Eight protons in the 0h11/2 shell with a delta force: bounds on the ground state

Eight protons occupy one j = 11/2 orbit, a finite basis of 12 states, as in the simplest model of ¹⁵⁴Hf on a ¹⁴⁶Gd core. In MeV,
H = −2 n₀ − 0.49 n₂ − 0.26 n₄ − 0.16 n₆ − 0.11 n₈ − 0.06 n₁₀,
where n_J counts the pairs of angular momentum J = 0, 2, …, 10. The pair energies are those of an attractive contact force, scaled and rounded. Bound E, the lowest of the 33 levels with any total spin I.

After allowing for any numerical error, bounds are rounded outwards (lower ones down, upper ones up), and the certificate's collected terms down. Gaps and percentages come from the printed numbers.

⟨H⟩ depends only on the mean n_J ≥ 0, so minimizing it under any conditions that every state obeys bounds E from below. There are 8·7/2 = 28 pairs, so E ≥ 28·(−2) = −56. That minimum has n₀ = 28.

The square of the rank-k multipole operator (k = 1, …, 11) can't be negative. Recoupled into pairs, it is G_k = 8 + 2 Σ R_k(J) n_J ≥ 0, with R_k(J) = −12{11/2 11/2 J; 11/2 11/2 k} (a 6j symbol). The four holes form pairs too. In a channel of w = 2J + 1 states, reordering the operators counts h_J = n_J + w(1 − 2·8/12) ≥ 0 of them, so n₀ ≥ 1/3, n₂ ≥ 5/3, n₄ ≥ 3, n₆ ≥ 13/3, n₈ ≥ 17/3 and n₁₀ ≥ 7. With v particles unpaired (the seniority), the quasi-spin Casimir gives n₀ = (8 − v)(6 − v)/24. The levels divide into 1 with v = 0, 5 with v = 2 and 27 with v = 4, so n₀ ≤ 2.

Of these 18 inequalities the minimum violates twelve. Each step imposes the violated one that raises the bound most. Only the closest runners-up are named, and bounds come from the unrounded minima.
1. G₁₁ = 8 − (58786 n₀ + 35530 n₂ + 10659 n₄ + 1463 n₆ + 77 n₈ + n₁₀)/29393 is −48 there. Imposing G₁₁ ≥ 0 gives E ≥ −10.7130, at n₀ ≈ 3.39 and n₆ ≈ 24.61. In its place, n₀ ≤ 2 would give −16.7400, G₃ (which was −48) would give −25.6400 and G₁ (which was −48) would give −25.7360.
2. Imposing n₀ ≤ 2 gives E ≥ −9.0249, at n₀ = 2, n₄ ≈ 8.65 and n₆ ≈ 17.35. In its place, G₉ (which was −18) would give −9.3887, n₂ ≥ 5/3 would give −9.4405 and n₄ ≥ 3 would give −10.1275.
3. G₁ = 8 − (286 n₀ + 262 n₂ + 206 n₄ + 118 n₆ − 2 n₈ − 154 n₁₀)/143 is −22.8 there. Imposing G₁ ≥ 0 gives E ≥ −8.0219, at n₀ = 2, n₂ = 62/19, n₈ ≈ 21.17 and n₁₀ ≈ 1.56. In its place, n₁₀ ≥ 7 would give −8.4362.
4. Imposing n₄ ≥ 3 gives E ≥ −8.0058, at n₀ = 2, n₂ ≈ 2.37, n₄ = 3, n₈ ≈ 16.50 and n₁₀ ≈ 4.12. In its place, n₁₀ ≥ 7 would give −8.0183.
5. G₃ = 8 − (6006 n₀ + 3198 n₂ − 1058 n₄ − 2730 n₆ + 294 n₈ + 2574 n₁₀)/3003 is −2.6 there. Imposing G₃ ≥ 0 gives E ≥ −8.0032, at n₀ = 2, n₂ = 50/23, n₄ = 3, n₆ ≈ 5.31, n₈ = 521/69 and n₁₀ ≈ 7.97. In its place, G₇ (which was −9.1) would give −8.0032.
Now all 18 hold. For a certificate, subtract the conditions with rounded multipliers, collect terms, and give all 28 pairs the lowest coefficient:
H ≥ H − 0.242109 G₁₁ − 1.30962 (2 − n₀) − 0.0471443 G₁ − 0.0052998 h₄ − 0.000971306 G₃
≥ −4.925138 − 0.109931 n₀ − 0.109931 n₂ − 0.109931 n₄ − 0.109931 n₆ − 0.109931 n₈ − 0.109930 n₁₀
≥ −4.925138 − 28·0.109931 ≥ −8.0033. The unrounded certificate, which isn't printed, proves the stronger −8.0032.
Leaving out one group at a time, the linear program falls to −9.4567 without the odd-rank G_k and to −8.0191 without the hole pairs, and can spare seniority or the even-rank G_k.

Trial states in this sector bound E from above. The one of seniority 0, with n_J ≈ 2.00, 2.00, 3.60, 5.20, 6.80, 8.40, gives E ≤ −7.9999. The best vector in 33 determinants (10 ms), with n_J ≈ 2.00, 2.00, 3.59, 5.20, 6.81, 8.40, gives E ≤ −8.0000. The best vector's excess of 0.0033 MeV over −8.0033 comes from the certificate's terms (multiplier times value in the unrounded state), led by 0.0052998·0.594 for h₄ (95%). The other 5% is rounding and smaller terms.

For O of the form a†a†a† (T1) or a†a†a (T2), the three-body terms of O†O + OO† ≥ 0 cancel, which leaves 28 matrix conditions on the n_J, of size ≤ 6. Step 5 violates twelve, above all T2 at rank 5/2. That one implies −128 n₀ − 36 n₂ + 190 n₄ − 30 n₆ + 59 n₈ − 67 n₁₀ ≥ 0, where step 5 has −12, and this cut alone gives −8.0025. With all 28, a minimum (uncertified) has n_J ≈ 2.00, 2.00, 3.59, 5.20, 6.81, 8.39.
conditions | E ≥ | gap | time
sum rules | −56.0000 | 1650% | <1 ms
linear program | −8.0032 | 0.11% | 2 ms
+ T1 | −8.0032 | 0.11% | 20 ms
+ T2 | −8.0001 | 0.0034% | 60 ms
Gaps to the upper bound are shares of the 2.9091 MeV of binding below −5.0909, the mean energy of all states. So −8.0001 ≤ E ≤ −8.0000 MeV, with the lower bound from the T2 row, whose own certificate isn't printed.

At fixed I, Σ J(J + 1) n_J is fixed too, and each spin gets its own two lower bounds and upper bound. Here are eight of them.
I | levels | linear program | + T1, T2 | E ≤
0 | 2 | −8.01 | −8.01 | −8.00
2 | 3 | −6.64 | −6.54 | −6.48
3 | 1 | −5.68 | −5.55 | −5.16
4 | 4 | −6.58 | −6.49 | −6.26
5 | 2 | −5.61 | −5.49 | −5.21
6 | 4 | −6.50 | −6.41 | −6.15
7 | 2 | −5.51 | −5.40 | −5.15
8 | 4 | −6.38 | −6.28 | −6.10
The ground state lies at or below −8.00. Run on all 15 possible spins, listed or not, the linear program proves that it has I = 0, the least bound among the rest being −6.64 at I = 2.